Stability against breakup of a biexciton with hole masses 5 and 1 and electron mass 10

Four point charges move in continuous three-dimensional space, with H = Σ pᵢ²/2mᵢ + Σᵢ<ⱼ qᵢqⱼ/rᵢⱼ and ħ = 1. Particles 1 to 4 have charges −1, −1, +1, +1 and masses 10, 10, 5, 1. E is the bottom of the spectrum, at zero total momentum, with identical particles symmetric in space. Labels such as 13 name groups of particles. Is there a bound state, and by how much?

All bounds are rounded outwards (lower ones down, upper ones up), with T and the required −V rounded up. Percentages come from the printed numbers and, except the first trial function's, are rounded down.

By the HVZ theorem the continuum starts at the lowest breakup into two fragments. A trial energy proves binding only against lower bounds on those. A fragment with no attraction counts as 0, and a pair with attraction −g/r and ν = 1/mᵢ + 1/mⱼ has −g²/(2ν). Triples are bounded below by a verified local energy (Barta) or by their pairs. Upper bounds come from Gaussians or from their own breakups. Rounded outwards:
13, 23: g = 1, ν = 0.3, energy [−1.66667, −1.66666]
14, 24: g = 1, ν = 1.1, energy [−0.45455, −0.45454]
123: [−1.77240, −1.76343], at least 5.8% below its pair 13
124: [−0.50327, −0.50179], at least 10% below its pair 14
134, 234: [−1.66924, −1.66666], not shown to be below its pair 13

The breakups, up to symmetry, are:
fragments | their charges | energy
13 + 24 | 0, 0 | [−2.12122, −2.12120]
123 + 4 | −1, +1 | [−1.77240, −1.76343]
134 + 2 | +1, −1 | [−1.66924, −1.66666]
124 + 3 | −1, +1 | [−0.50327, −0.50179]
12 + 34 | −2, +2 | 0
The lowest is 13 + 24.

A first trial function is exp(−Σ aᵢⱼrᵢⱼ²), with a₁₃ = a₂₃ = 1.3, a₁₄ = a₂₄ = 0.11 and the rest zero. Its kinetic energy is (3/2)Σaν ≈ (3/2)(2 × 1.3 × 0.3 + 2 × 0.11 × 1.1) ≈ 1.533. Each ⟨1/r⟩ is √(8/(πΩ)), where Ω is the pair's resistance in a network of conductances aᵢⱼ: Ω₁₂ = 1.418, Ω₁₃ = Ω₂₃ = 0.7392, Ω₁₄ = Ω₂₄ = 4.900, Ω₃₄ = 4.930. The potential energy is 1.340 − 2 × 1.856 − 2 × 0.7209 + 0.7187 ≈ −3.095. The total, about −1.562, is 26% short of −2.12122.

Sums of such Gaussians, symmetrized and with every aᵢⱼ locally optimized as a random search adds terms, under a growing cap on their widths, give in ball arithmetic the upper bounds U. Margins are relative, and rounded down.
Gaussians | U | margin below −2.12122 | seconds
1 | −1.852 | −12.7% | 0.03
3 | −2.099 | −1.05% | 0.09
8 | −2.193 | 3.38% | 0.3
20 | −2.21890 | 4.60% | 1.0
60 | −2.22440 | 4.86% | 2.9
200 | −2.22480 | 4.88% | 12

U first passes −2.12122 with eight Gaussians. The system is bound, by at least 0.103. A separate splitting of H into triples gives E ≥ −2.4977, so the binding energy is at most 0.377.

In the last trial state (⟨1/r⟩ is rounded so as to raise the energy, and ⟨r⟩ is uncertified):
pairs | qᵢqⱼ | ⟨1/r⟩ | ⟨r⟩ | ⟨r⟩ of the pair alone
12 | +1 | 1.1507 | 1.11 | –
13, 23 | −1 | 2.3371 | 0.751 | 0.450
14, 24 | −1 | 0.82364 | 1.76 | 1.65
34 | +1 | 0.72129 | 1.88 | –
Its potential energy is thus V ≤ −4.4494, and its kinetic energy is found to be T ≤ 3.3312/m₁ + 3.3312/m₂ + 5.6831/m₃ + 0.42196/m₄. For other masses the same state, best dilated, gives E ≤ −V²/(4T). That proves binding if it's below each breakup whose fragments don't have opposite charges, since a 1/r tail binds any that do. For example:
change | T | E ≤ | those breakups ≥ | verdict
m₁ × 0.8 | 2.3081 | −2.1443 | −2.1112 (14 + 23) | bound
m₁ × 1.25 | 2.1582 | −2.2932 | −2.2403 (13 + 24) | bound
m₃ × 0.8 | 2.5090 | −1.9726 | −1.8832 (13 + 24) | bound
m₃ × 1.25 | 1.9975 | −2.4777 | −2.3777 (13 + 24) | bound
m₄ × 0.8 | 2.3304 | −2.1237 | −2.0371 (13 + 24) | bound
m₄ × 1.25 | 2.1405 | −2.3122 | −2.2223 (13 + 24) | bound
m₁ and m₂ × 0.8 | 2.3914 | −2.0696 | −1.9830 (13 + 24) | bound
m₁ and m₂ × 1.25 | 2.0916 | −2.3662 | −2.2487 (13 + 24) | bound
At the original masses it's enough that −V ≥ 4.3449 > √(4 × 2.2249 × 2.12122). The repulsions add up to at most 1.872 and can only raise thresholds, so they could all be 5.5% stronger.

Suppose that only one level of the trial state's symmetry lay below ρ = −2.12122, which isn't proved. With the state's variance of 0.0932 and ρ − U ≥ 0.103, Temple's inequality would give E ≥ −2.224807 − 0.0932/0.103 ≥ −3.130, no better than −2.4977. A further calculation, which weights the residual by the inverse kinetic energy (Lehmann and Goerisch), would give −2.225470. Without the hypothesis, this shows only that some level lies between that value and ρ.